Testing the harmonic approximation for a well with an algebraic tail on the line

(a) A particle on the line has H = −d²/dx² + V with V = −12/(1 + x²)² + 10/(1 + x²)³ (ħ²/2m = 1). E₀ is its lowest energy. Let C be the estimate of E₀ from the harmonic approximation at the minimum of V. Prove or refute the claim E₀ ≥ C.
(b) As in (a), with V = −20/(1 + x²)² + 10/(1 + x²)³.
(c) As in (a), with V = −36/(1 + x²)² + 10/(1 + x²)³.

Bounds are rounded outwards (lower ones down, upper ones up), and in the proof C is rounded towards E₀. Gaps and percentages come from the rounded numbers as printed.

(a) The ground state has no node, so work among even states. Put y = 1/(1 + x²) ∈ (0, 1], so that y′ = −2xy², x² = 1/y − 1 and V = 10y³ − 12y².

V has its least value −64/25 at y = 4/5, where its second derivative in x is 6144/625. So C = −64/25 + √(3072/625) = 32√3/25 − 64/25 > −0.343.

The state ψ = y^a has ⟨yⁿ⁺¹⟩/⟨yⁿ⟩ = (4a + 2n − 1)/(2(2a + n)), and kinetic energy a(4a − 1)/(2(2a + 1)). So ⟨H⟩ = a(4a − 1)/(2(2a + 1)) − 3(4a + 1)(4a − 1)/(2a(2a + 1)) + 5(4a + 1)(4a − 1)(4a + 3)/(16a(a + 1)(2a + 1)), which has a minimum near a = 0.870, and a = 1 gives E₀ ≤ 1/2 − 15/2 + 175/32 = −49/32 < −1.531. That is less than C, so the claim is false.

A valid lower bound. For real W(x), integrating ‖ψ′ + Wψ‖² by parts gives H = A†A + U, with A = d/dx + W and U = V + W′ − W². As A†A ≥ 0, E₀ ≥ inf U, and a number lies under U if the difference can be written with no negative term. With W = x(ay + by²), U = −(a² + a)y + (a² − 2ab + 2a − 3b − 12)y² + (2ab − b² + 4b + 10)y³ + b²y⁴, and inf U is largest near a = 2.63 and b = −2.33. For W = x(27y/10 − 12y²/5),
  W′ = −27y/10 + 63y²/5 − 48y³/5 and W² = 729y/100 − 81y²/4 + 468y³/25 − 144y⁴/25
  U = −999y/100 + 417y²/20 − 458y³/25 + 144y⁴/25
  U + 137/80 = (y − 1/2)²[(1 − y)(34/5 − 144y/25) + 1/20] ≥ 0
so E₀ ≥ −137/80 > −1.713.

So −1.713 ≤ E₀ ≤ −1.531, a gap of 20% of the zero-point energy (0.908). Numerically (uncertified) E₀ ≈ −1.6519. On the same scale the lower bound misses it by 6.7%, and the upper by 13%. C ≈ −0.3430 lies above the numerical E₀ by 144% of that scale.

(b) Put y = 1/(1 + x²) ∈ (0, 1], so that y′ = −2xy², x² = 1/y − 1 and V = 10y³ − 20y².

V is least at x = 0, where V ≈ −10 + 10x², a 1-dimensional oscillator. So C = −10 + √10 > −6.838.

The state ψ = y^a has ⟨yⁿ⁺¹⟩/⟨yⁿ⟩ = (4a + 2n − 1)/(2(2a + n)), and kinetic energy a(4a − 1)/(2(2a + 1)). So ⟨H⟩ = a(4a − 1)/(2(2a + 1)) − 5(4a + 1)(4a − 1)/(2a(2a + 1)) + 5(4a + 1)(4a − 1)(4a + 3)/(16a(a + 1)(2a + 1)), which has a minimum near a = 1.82, and a = 2 gives E₀ ≤ 7/5 − 63/4 + 231/32 = −1141/160 < −7.131. That is less than C, so the claim is false.

A valid lower bound. With W = x(ay + by²), U = −(a² + a)y + (a² − 2ab + 2a − 3b − 20)y² + (2ab − b² + 4b + 10)y³ + b²y⁴, and inf U is largest near a = 4.99 and b = −2.22. For W = x(5y − 56y²/25),
  W′ = −5y + 418y²/25 − 224y³/25 and W² = 25y − 237y²/5 + 17136y³/625 − 3136y⁴/625
  U = −30y + 1103y²/25 − 16486y³/625 + 3136y⁴/625
  U + 181/25 = (1 − y)[(y − 3/4)²(6146/625 − 3136y/625) + 4(y − 13/20)² + 93/5000 + 8y/625] ≥ 0
so E₀ ≥ −181/25 = −7.24.

So −7.240 ≤ E₀ ≤ −7.131, a gap of 3.9% of the zero-point energy (2.82). Numerically (uncertified) E₀ ≈ −7.1814. On the same scale the lower bound misses it by 2.1%, and the upper by 1.8%. C ≈ −6.8377 lies above the numerical E₀ by 12% of that scale.

(c) Put y = 1/(1 + x²) ∈ (0, 1], so that y′ = −2xy², x² = 1/y − 1 and V = 10y³ − 36y².

V is least at x = 0, where V ≈ −26 + 42x², a 1-dimensional oscillator. So C = −26 + √42 > −19.520.

The state ψ = y^a has ⟨yⁿ⁺¹⟩/⟨yⁿ⟩ = (4a + 2n − 1)/(2(2a + n)), and kinetic energy a(4a − 1)/(2(2a + 1)). So ⟨H⟩ = a(4a − 1)/(2(2a + 1)) − 9(4a + 1)(4a − 1)/(2a(2a + 1)) + 5(4a + 1)(4a − 1)(4a + 3)/(16a(a + 1)(2a + 1)), which has a minimum near a = 3.13, and a = 3 gives E₀ ≤ 33/14 − 429/14 + 3575/448 = −9097/448 < −20.305. That is less than C, so the claim is false.

A valid lower bound. With W = x(ay + by²), U = −(a² + a)y + (a² − 2ab + 2a − 3b − 36)y² + (2ab − b² + 4b + 10)y³ + b²y⁴, and inf U is largest near a = 8.15 and b = −2.51. For W = x(41y/5 − 77y²/30),
  W′ = −41y/5 + 241y²/10 − 154y³/15 and W² = 1681y/25 − 328y²/3 + 43813y³/900 − 5929y⁴/900
  U = −1886y/25 + 2923y²/30 − 44053y³/900 + 5929y⁴/900
  U + 611/30 = (1 − y)[(y − 4/5)²(35797/1125 − 5929y/900) + 121/56250 + 203y/3750] ≥ 0
so E₀ ≥ −611/30 > −20.367.

So −20.367 ≤ E₀ ≤ −20.305, a gap of 1.1% of the zero-point energy (5.68). Numerically (uncertified) E₀ ≈ −20.3249. On the same scale the lower bound misses it by 0.74%, and the upper by 0.35%. C ≈ −19.5193 lies above the numerical E₀ by 14% of that scale.